A lower bound from overlapping impurity models for an acyclic C₁₄H₁₆ non-Kekulé diradical in the Hubbard model

The molecule is C₁₄H₁₆, with the SMILES [CH2]C=CC([CH2])=CC(=C)C=CC=CC=C. Its 14 carbons, numbered in that order, have one π orbital each, and the 13 bonds are 1–2–3–4–5, 6–7–8, 9–10–11–12–13–14, 4–6 and 7–9. The Hamiltonian is H = −t Σ hᵢⱼ + U Σ nᵢ↑nᵢ↓, where hᵢⱼ = Σσ (c†ᵢσ cⱼσ + h.c.) hops along a bond. Here t = 1 and U = 2, so energies are in units of t.

We bound E₀, the lowest energy of this finite lattice model with 14 π electrons, by writing H as small impurity models plus free electrons.

Bounds are rounded outwards (lower ones down, upper ones up). Gaps and their percentages come from the printed numbers.

The Hückel levels are ±2.111, ±1.836, ±1.607, ±1.204, ±1, ±0.377 and 0 (twice), so 14 free electrons leave an open shell, with two in the two orbitals at 0. The best determinant found, with Sᶻ = 1, gives −9.983 and a matrix-product state of bond dimension 320 gives E₀ ≤ −10.797. The difference, 0.814, serves as the correlation energy.

Let P be the spin-summed density matrix of free electrons at a temperature τ. For τ = 0.5, the best of seven tried for single atoms, the chemical potential is 0.00 and the occupations, each rounded from its full value, are 1.97, 1.95, 1.92, 1.83, 1.76, 1.36, 1.00 (×2), 0.64, 0.24, 0.17, 0.08, 0.05 and 0.03. In P, atom i is tied to just one other orbital, its bath fᵢ ∝ Σ Pᵢⱼcⱼ over j ≠ i. Since 2n↑n↓ = (n − 1)² + (n − 1), we take from H, for each atom, the two-orbital piece (nᵢ − 1)² − vΣσ(c†ᵢσfᵢσ + h.c.), with fᵢ normalized. What remains has no interaction, and the lowest energies of all the parts add up to a lower bound, although the fᵢ overlap. A piece's lowest energy is 0.5 − √(0.25 + 4v²). Below, fᵢ is row i of 100P, rounded and without its smallest entries; v is tuned; and the slack is the piece's mean in the trial state less its bound.

atom | fᵢ ∝ | v | energy ≥ | slack
1 | 65c₂ − 9c₄ | 0.29 | −0.2658 | 0.093
2 | 65c₁ + 56c₃ − 9c₅ − 8c₆ | 0.8 | −1.1764 | 0.055
3 | 56c₂ + 48c₄ − 6c₇ | 0.33 | −0.3281 | 0.137
4 | 57c₅ + 49c₆ + 48c₃ − 9c₁ − 8c₈ − 6c₉ | 0.88 | −1.3297 | 0.065
5 | 57c₄ − 9c₂ − 8c₇ | 0.24 | −0.1932 | 0.109
6 | 49c₄ + 49c₇ − 8c₂ − 8c₁₀ | 0.31 | −0.2965 | 0.140
7 | 57c₈ + 49c₆ + 48c₉ − 8c₅ − 8c₁₁ − 6c₃ | 0.78 | −1.1382 | 0.072
8 | 57c₇ − 10c₁₀ − 8c₄ | 0.23 | −0.1795 | 0.105
9 | 58c₁₀ + 48c₇ − 10c₁₂ − 6c₄ + 3c₁₄ | 0.37 | −0.3931 | 0.088
10 | 58c₉ + 55c₁₁ − 10c₈ − 9c₁₃ − 8c₆ | 0.53 | −0.6721 | 0.072
11 | 57c₁₂ + 55c₁₀ − 12c₁₄ − 8c₇ | 0.43 | −0.4948 | 0.075
12 | 57c₁₁ + 54c₁₃ − 10c₉ | 0.44 | −0.5122 | 0.092
13 | 65c₁₄ + 54c₁₂ − 9c₁₀ | 0.57 | −0.7449 | 0.051
14 | 65c₁₃ − 12c₁₁ + 3c₉ | 0.37 | −0.3931 | 0.050

The 14 pieces add up to at least −8.1176. H's one-body matrix less theirs has eigenvalues e = ±0.867, ±0.634, ±0.386, ±0.153, ±0.017, ±0.001 and 0 (twice), and the remainder is Σ e(n − 1) over those orbitals. With 14 electrons Σ e(n − 1) is at least −4.117, so E₀ ≥ −4.117 − 8.1176 = −12.2346. The 14 pieces' slacks add up to 1.204, which is 84% of the 1.4376 between this and the upper bound.

With P unrounded, τ sets how far the baths reach. A piece can also be a bond with its baths (orthogonalized to it and each other), any one-body terms and tuned shares of U. Each bound is found and verified in about 0.2 s for atoms and 0.8 s for bonds, and gaps are shares of the correlation energy.

τ | neighbours' share of Σ Pᵢⱼ², i ≠ j | E₀ ≥ from 14 atoms | gap | E₀ ≥ from 13 bonds | gap
0.1 | 89% | −12.703 | 234% | −11.396 | 74%
0.2 | 92% | −12.480 | 207% | −11.393 | 73%
0.3 | 95% | −12.304 | 185% | −11.375 | 71%
0.5 | 98% | −12.236 | 177% | −11.267 | 58%
0.7 | 99% | −12.307 | 186% | −11.207 | 50%
1 | 99.6% | −12.423 | 200% | −11.239 | 54%
2 | >99.9% | −12.587 | 220% | −11.341 | 67%

At τ = 0.7, the 14 connected triples with their baths (up to six orbitals, 35 s) give E₀ ≥ −10.997, a gap of 25%. Without baths, the bounds and gaps are −16.270 (672%) for atoms, −14.418 (445%) for bonds, −12.409 (198%) for triples and −11.431 (78%) for connected sets of four. At best, −10.997 ≤ E₀ ≤ −10.797. At other U, the best of those temperatures give:

U | best determinant | E₀ ≤ | τ | E₀ ≥ from atoms | gap | τ | E₀ ≥ from bonds | gap
0.5 | −14.628 | −14.691 | 0.1 | −15.038 | 551% | 0.1 | −14.789 | 156%
1 | −13.008 | −13.253 | 0.2 | −14.004 | 307% | 0.5 | −13.484 | 94%
4 | −6.065 | −7.405 | 1 | −9.423 | 151% | 1 | −7.942 | 40%
8 | −3.195 | −4.244 | 2 | −5.960 | 164% | 2 | −4.659 | 40%